A particle in a polyiamond of 16 triangles

·· ·· ·· ▲A ▼B ··
▲C ▼D ▲E ▼F ▲G ··
▼H ▲I ▼J ▲K ▼L ▲M
·· ·· ·· ▼N ▲O ▼P

These equilateral triangles of side 1 are joined along their common edges. Bound the lowest eigenvalue λ₁ of the continuum −∇² with hard walls. Where is the particle?

Bounds are rounded outwards (lower ones down, upper ones up), and the tabulated levels μ are rounded down. Gaps come from the printed bounds.

The area is 4√3, so Faber–Krahn gives λ₁ ≥ 2.622. Along the three lattice directions, chord lengths ℓ are at most (3, 3, 3) in E, F and J; (3, 3, 2) in D, G, I, K, L and M; (3, 2, 2) in C, H, N, O and P. Each chord costs at least π²/ℓ², |∇ψ|² is 2/3 of the three squared derivatives' sum, and no triangle, listed or not, has a smaller Σ1/ℓ² than the first, so λ₁ ≥ (2π²/3)(1/9 + 1/9 + 1/9) ≥ 2.193.

Crouzeix–Raviart functions are linear on each triangle and match only at edge midpoints. Their lowest level μ obeys μu = 16u − 4s, where s sums u over the other edges of an edge's two triangles. By Collatz–Wielandt, the largest s/u for any positive u on the 18 inner edges bounds μ from below:

edge | u | s | s/u ≤
AB | 13 | 42 | 3.231
AF | 42 | 13 + 71 + 51 = 135 | 3.215
CD | 21 | 14 + 54 = 68 | 3.239
CH | 14 | 21 + 23 = 44 | 3.143
DE | 54 | 21 + 71 + 82 = 174 | 3.223
EF | 71 | 42 + 54 + 82 + 51 = 229 | 3.226
EJ | 82 | 54 + 71 + 58 + 82 = 265 | 3.232
FG | 51 | 42 + 71 + 51 = 164 | 3.216
GL | 51 | 51 + 71 + 43 = 165 | 3.236
HI | 23 | 14 + 58 = 72 | 3.131
IJ | 58 | 82 + 23 + 82 = 187 | 3.225
JK | 82 | 82 + 58 + 71 + 54 = 265 | 3.232
KL | 71 | 51 + 82 + 54 + 43 = 230 | 3.240
KN | 54 | 82 + 71 + 21 = 174 | 3.223
LM | 43 | 51 + 71 + 17 = 139 | 3.233
MP | 17 | 43 + 12 = 55 | 3.236
NO | 21 | 54 + 12 = 66 | 3.143
OP | 12 | 17 + 21 = 38 | 3.167

So μ ≥ 16 − 4×230/71 = 216/71, from KL. Liu's bound 1/λ₁ ≤ 1/μ + (0.1893h)² allows for what such functions miss on triangles of side h. With h = 1 it gives λ₁ ≥ 2.743. From above, take a continuous piecewise linear ψ with these values on the lattice with h = 1/2, where dots lie on the wall:

                 ·   ·   ·
               ·   1   ·
     ·   ·   ·   6   ·
   ·   6  11  14  11   ·
 ·   5  12  18  19  12   ·
   ·   6  11  16  17  10   ·
     ·   ·   ·  11  12   6   ·
               ·   6   5   ·
                 ·   ·   ·

With Σψ² = 2673 and Σψψ′ = 6231 over neighbouring pairs, λ₁ ≤ 32(8019 − 6231)/(8019 + 6231) ≤ 4.016. On finer meshes, the same two methods give:

h | edges | μ | lower | upper | gap/upper | time
1/2 | 84 | 3.4644 | 3.360 | 4.011 | 16% | 6 ms
1/4 | 360 | 3.593 | 3.564 | 3.759 | 5.2% | 10 ms
1/8 | 1488 | 3.636 | 3.628 | 3.688 | 1.6% | 30 ms
1/16 | 6048 | 3.650 | 3.648 | 3.667 | 0.52% | 0.2 s (also bounding λ₂ to λ₅)

Given λ₂ ≥ 6.56 from the last mesh, Lehmann–Goerisch with 1577 quartic functions narrows this to 3.657363 ≤ λ₁ ≤ 3.657422.

From the largest down, the probabilities in the best trial state, and in brackets those of the Crouzeix–Raviart eigenvector at h = 1 (both uncertified), are J 18.0% (19.2%), K 17.0% (16.9%), E 16.0% (16.7%), L 13.5% (11.0%), F 9.0% (10.7%), G 6.4% (6.0%), I 3.6% (4.4%), D 3.3% (3.8%), N 3.2% (3.8%), M 2.7% (2.5%), H 1.8% (0.8%), C 1.8% (0.7%) and the other four together 3.7% (3.5%).